Casimir inequalities for a spin-(½, ½, 1) Heisenberg strip with three sites, six squares and one hexagon per cell

Each cell n ∈ ℤ has spins aₙ, bₙ and cₙ of lengths ½, ½ and 1 (ħ = 1), and

H = Σₙ [4 (aₙ·bₙ + aₙ·aₙ₊₁ + cₙ·cₙ₊₁) + 3 (aₙ·cₙ + cₙ·aₙ₊₂ + bₙ·bₙ₊₁)].

Bound the ground-state energy per cell, e, in exact rationals by adding angular momenta.

Bounds and percentage ranges are rounded outwards (lower ends down, upper ends up). The gap and percentages come from the printed bounds.

Averaged over n, let x = ⟨aₙ·bₙ⟩, y = ⟨aₙ·cₙ + cₙ·aₙ₊₂⟩/2, z = ⟨aₙ·aₙ₊₁⟩, u = ⟨bₙ·bₙ₊₁⟩ and v = ⟨cₙ·cₙ₊₁⟩, so that e = 4x + 6y + 4z + 3u + 4v. A block here is two groups of spins, with one coupling inside each and one between them. The pairs in a group of total length A add up to [A(A + 1) − Σs(s + 1)]/2, and groups of lengths A ≥ B have a scalar product in [−B(A + 1), AB]. A block's lowest level, averaged over its images under the lattice's symmetries, is a linear inequality on the means, and a linear program combines these.

Single bonds give x ≥ −3/4, y ≥ −1, z ≥ −3/4, u ≥ −3/4 and v ≥ −2, so e ≥ −3 − 6 − 3 − 9/4 − 8 = −89/4 = −22.25.

Blocks of three spins:
- a₁·(b₁ + c₁) ≥ −½×(3/2 + 1), so x + y ≥ −5/4 (the last optimum had −7/4).
- a₃·(c₁ + c₃) ≥ −½×(2 + 1), so y ≥ −3/4 (was −1).
- a₂·(a₁ + a₃) ≥ −½×(1 + 1), so z ≥ −1/2 (was −3/4).
- b₂·(b₁ + b₃) ≥ −½×(1 + 1), so u ≥ −1/2 (was −3/4).
- c₂·(c₁ + c₃) ≥ −1×(2 + 1), so v ≥ −3/2 (was −2).
Then e = 4(x + y) + 2y + 4z + 3u + 4v ≥ −5 − 3/2 − 2 − 3/2 − 6 = −16. An optimal point is x = −1/2, y = −3/4, z = −1/2, u = −1/2, v = −3/2.

Blocks of four spins:
- a₃·(c₁ + b₃ + c₃) ≥ −½×(5/2 + 1), so x + 2y ≥ −7/4 (was −2).
- a₂·(a₁ + b₂ + a₃) ≥ −½×(3/2 + 1), so x + 2z ≥ −5/4 (was −3/2).
- b₂·(b₁ + a₂ + b₃) ≥ −½×(3/2 + 1), so x + 2u ≥ −5/4 (was −3/2).
- a₃·(c₁ + a₂ + c₃) ≥ −½×(5/2 + 1), so 2y + z ≥ −7/4 (was −2).
- c₂·(c₁ + a₂ + c₃) ≥ −1×(5/2 + 1), so y + 2v ≥ −7/2 (was −15/4).
Then e = (x + 2y) + (3/2)(x + 2z) + (3/2)(x + 2u) + (2y + z) + 2(y + 2v) ≥ −7/4 − 15/8 − 15/8 − 7/4 − 7 = −57/4 = −14.25. An optimal point is x = −5/12, y = −2/3, z = −5/12, u = −5/12, v = −17/12.

Blocks of five spins:
- a₃·(c₁ + a₂ + b₃ + c₃) ≥ −½×(3 + 1), so x + 2y + z ≥ −2 (was −13/6).
- c₂·(c₁ + a₂ + c₃ + a₄) ≥ −1×(3 + 1), so y + v ≥ −2 (was −25/12).
Then e = (x + 2y + z) + (3/2)(x + 2z) + (3/2)(x + 2u) + 4(y + v) ≥ −2 − 15/8 − 15/8 − 8 = −55/4 = −13.75. An optimal point is x = −3/4, y = −1/2, z = −1/4, u = −1/4, v = −3/2. Such blocks of six gain nothing in x, y, z, u and v alone.

All two-group blocks of up to six among nine consecutive spins (ordered a₁, b₁, c₁, a₂, …), with 18 unknowns, stay at −55/4.

From above, take products of blocks in which two groups at full length are coupled to their least total spin. The projection theorem gives the moments, and a bond between blocks has their product. Periods of 1, 2 and 3 cells were searched.
- Single spins, repeated every two cells: point a₁, b₂, c₂ up and b₁, c₁, a₂ down. Then x = −1/4, y = −1/2, z = −1/4, u = −1/4 and v = −1, so e ≤ −39/4 = −9.75.
- Pairs: nothing lower was found.
- Up to four spins: nothing lower was found.

Numerically, locally translation-invariant density matrices on 9 spins certify e ≥ −12.903 (0.6 s for the best cluster tried), and a matrix-product state of bond dimension 32 certifies e ≤ −12.275 (2 s). The gap between the rational bounds −55/4 and −39/4 is 4.00, about 33% of |e| ≈ 12.275. By the numerical bounds, the rational lower bound's own error is 21 to 37% of that gap.

The matrix-product state has x = −0.3437, y = −0.5627, z = −0.3049, u = −0.3792 and v = −1.2917 (uncertified). Its excess over −55/4, which includes its own error, is the sum of each inequality's slack times its multiplier:

inequality | slack | multiplier | product
x + 2y + z ≥ −2 | 0.2260 | 1 | 0.2260
x + 2z ≥ −5/4 | 0.2965 | 3/2 | 0.4448
x + 2u ≥ −5/4 | 0.1479 | 3/2 | 0.2219
y + v ≥ −2 | 0.1456 | 4 | 0.5824

These products, from the rounded means, add up to 1.4751.

With coupling J on the x, z and v bonds, e = Jx + 6y + Jz + 3u + Jv. Other blocks then matter too:
- a₃·(c₁ + a₂ + c₃ + a₄) ≥ −½×(3 + 1), so y + z ≥ −1.
- a₃·(c₁ + a₂ + b₃ + c₃ + a₄) ≥ −½×(7/2 + 1), so x + 2y + 2z ≥ −9/4.

J | optimal x, y, z, u, v | e ≥
0 to 3 | −1/4, −3/4, −1/4, −1/2, −5/4 | −6 − (7/4)J
3 to 12 | −3/4, −1/2, −1/4, −1/4, −3/2 | −15/4 − (5/2)J